Lower bounds from spin-reflection positivity for a C₁₂H₁₂ hydrocarbon with one square in the Pariser–Parr–Pople model

The molecule is C₁₂H₁₂, with the SMILES C=CC(C=C)=CC1=CC(=C)C1=C. Its 12 carbons, numbered in that order, have one π orbital each, and the 12 bonds are 1–2–3–4–5, 6–7–8–9–10, 11–12, 3–6, 7–11 and 9–11. The Hamiltonian is H = −t Σ hᵢⱼ + U Σ nᵢ↑nᵢ↓ + Σ Vᵢⱼ(nᵢ − 1)(nⱼ − 1), where hᵢⱼ = Σσ (c†ᵢσ cⱼσ + h.c.) hops along a bond. Here t = 2.4 eV and U = 11.13 eV. The geometry is idealized as flat, with bonds of 1.4 Å, regular rings, radial bonds from the rings and 120° angles in the chains; 1–2–3–4, 6–3–4–5, 2–3–6–7 and 3–6–7–11 are trans. The last sum has each pair of atoms once. At r Å apart, Vᵢⱼ is the Mataga–Nishimoto form U/(1 + Ur/14.4) rounded to 0.01 eV, which at the shortest distances gives 5.35 eV at 1.40 Å, 4.40 eV at 1.98 Å and 3.87 eV at 2.425 Å.

E(M) is the lowest energy of this finite lattice model with 12 π electrons and Sᶻ = M, that is, with total spin at least M. We certify these energies and the spin gap.

Bounds are rounded outwards (lower ones down, upper ones up), unless marked ≈. Differences and percentages come from the printed numbers, and errors marked < are rounded up.

Atoms 1, 3, 5, 7, 9 and 12 form one sublattice, against six in the other, and we start from half the difference, M = 0. Exchange particles and holes for the down spins, with a sign on one sublattice. A state becomes a 924×924 matrix W, indexed by the occupations a of six up electrons and b of six down holes. H acts as L(W) = TW + WT + D∘W, where T is the spinless hopping, ∘ multiplies entries, and D(a, b) = ½Σᵢⱼ Vᵢⱼ(aᵢ − bᵢ)(aⱼ − bⱼ) with Vᵢᵢ = 11.13 eV. Moving one electron from atom 1 to 2 costs D = 11.13 − 5.35 = 5.78 eV. The matrix V has no eigenvalue below 4.50 eV, so the cross term −a·Vb is minus a Gram matrix.

Replacing a Hermitian W by |W| can't raise that term and changes no other, so some lowest state has W₀ ⪰ 0 (Lieb). If W ≻ 0 and L(W) ⪰ eW, then E(0) tr(W₀W) = tr(W₀L(W)) ≥ e tr(W₀W). This matrix form of Barta's bound needs only 924×924 factorizations for 853,776 amplitudes. The Hückel levels are ±5.712, ±4.609, ±2.400 (twice), ±1.802 and ±0.699 eV. W = 1 has L(W) = 2T, so the lowest six give e ≈ 2×(−17.622) = −35.244 eV. The best determinant found gives −18.51398 eV and a converged Lanczos vector −21.13476 eV. Errors below are measured from the latter, as shares of the correlation energy between the two, 2.62078 eV.

The matrix exp(−βT) is a projected spin-density-wave state, and multiplying its entries by exp(−gD), a Jastrow factor, keeps it positive (β and g are in 1/eV). With tr W² = 1 and δ = 10⁻⁷ added to the diagonal, the largest e and the Rayleigh quotient bracket E(0) (a dash is below −100):

β | g = 0 | g = 0.02 | g = 0.05 | g = 0.07 | g = 0.1
0.15 | [−25.5, −15.3] | [−26.2, −14.4] | [−27.2, −13.0] | [−27.8, −12.0] | [−28.7, −10.5]
0.3 | [−79, −18.9] | [−29.9, −18.9] | [−23.4, −18.3] | [−24.2, −17.6] | [−25.3, −16.3]
0.4 | [–, −19.1] | [−62, −19.6] | [−22.6, −19.6] | [−22.9, −19.3] | [−24.0, −18.3]
0.7 | [–, −18.2] | [–, −19.4] | [−43, −20.49] | [−28.0, −20.72] | [−24.0, −20.45]
1.5 | [–, −17.0] | [–, −18.4] | [−72, −19.9] | [−52, −20.50] | [−41, −20.68]
3 | [–, −16.7] | [–, −18.1] | [–, −19.7] | [−100, −20.30] | [–, −20.53]

The best lower bound here, at β = 0.4 and g = 0.05, errs by 56%, and the best upper bound, at β = 0.7 and g = 0.07, by 16%. Lanczos vectors grown from W = 1 needn't be positive, so δ is tuned for their lower bounds.

steps | least eigenvalue of W | δ | E(0) ≥ | error | E(0) ≤ | error
4 | −0.03 | 0.1 | −27.84 | 256% | −17.053 | 156%
8 | −0.009 | 0.1 | −24.47 | 127% | −20.452 | 26%
12 | −0.01 | 0.1 | −27.83 | 255% | −21.077 | 2.2%
16 | −0.001 | 0.01 | −26.31 | 197% | −21.1299 | 0.19%
24 | −5×10⁻⁵ | 3×10⁻⁴ | −23.19 | 78% | −21.13473 | 0.0011%
32 | −5×10⁻⁶ | 3×10⁻⁵ | −21.78 | 25% | −21.13476 | <0.0004%

After 96 Lanczos steps, W's eigenvalues begin 0.779, 0.336, 0.226, 0.213 and 0.202, and 12 of the 924 are below 10⁻⁷. With δ = 10⁻⁹ it proves −21.13479 ≤ E(0) ≤ −21.13476 eV, in 14 s. Other sectors go the same way.

M | size of W | free electrons | E(M) ≥ | E(M) ≤ | E(M) − E(M − 1)
0 | 924 | −35.244 | −21.1348 | −21.1347 | –
1 | 792 | −33.846 | −20.2682 | −20.2681 | [0.8665, 0.8667]
2 | 495 | −30.242 | −18.2635 | −18.2634 | [2.0046, 2.0048]
3 | 220 | −25.442 | −15.4974 | −15.4973 | [2.7660, 2.7662]
4 | 66 | −20.642 | −12.6047 | −12.6046 | [2.8926, 2.8928]
5 | 12 | −11.424 | −6.9917 | −6.9916 | [5.6129, 5.6131]
6 | 1 | 0.000 | 0.0000 | 0.0000 | [6.9916, 6.9917]

So the ground state is a singlet, and the lowest state of higher spin is 0.8665 to 0.8667 eV above it, against 1.398 eV for free electrons.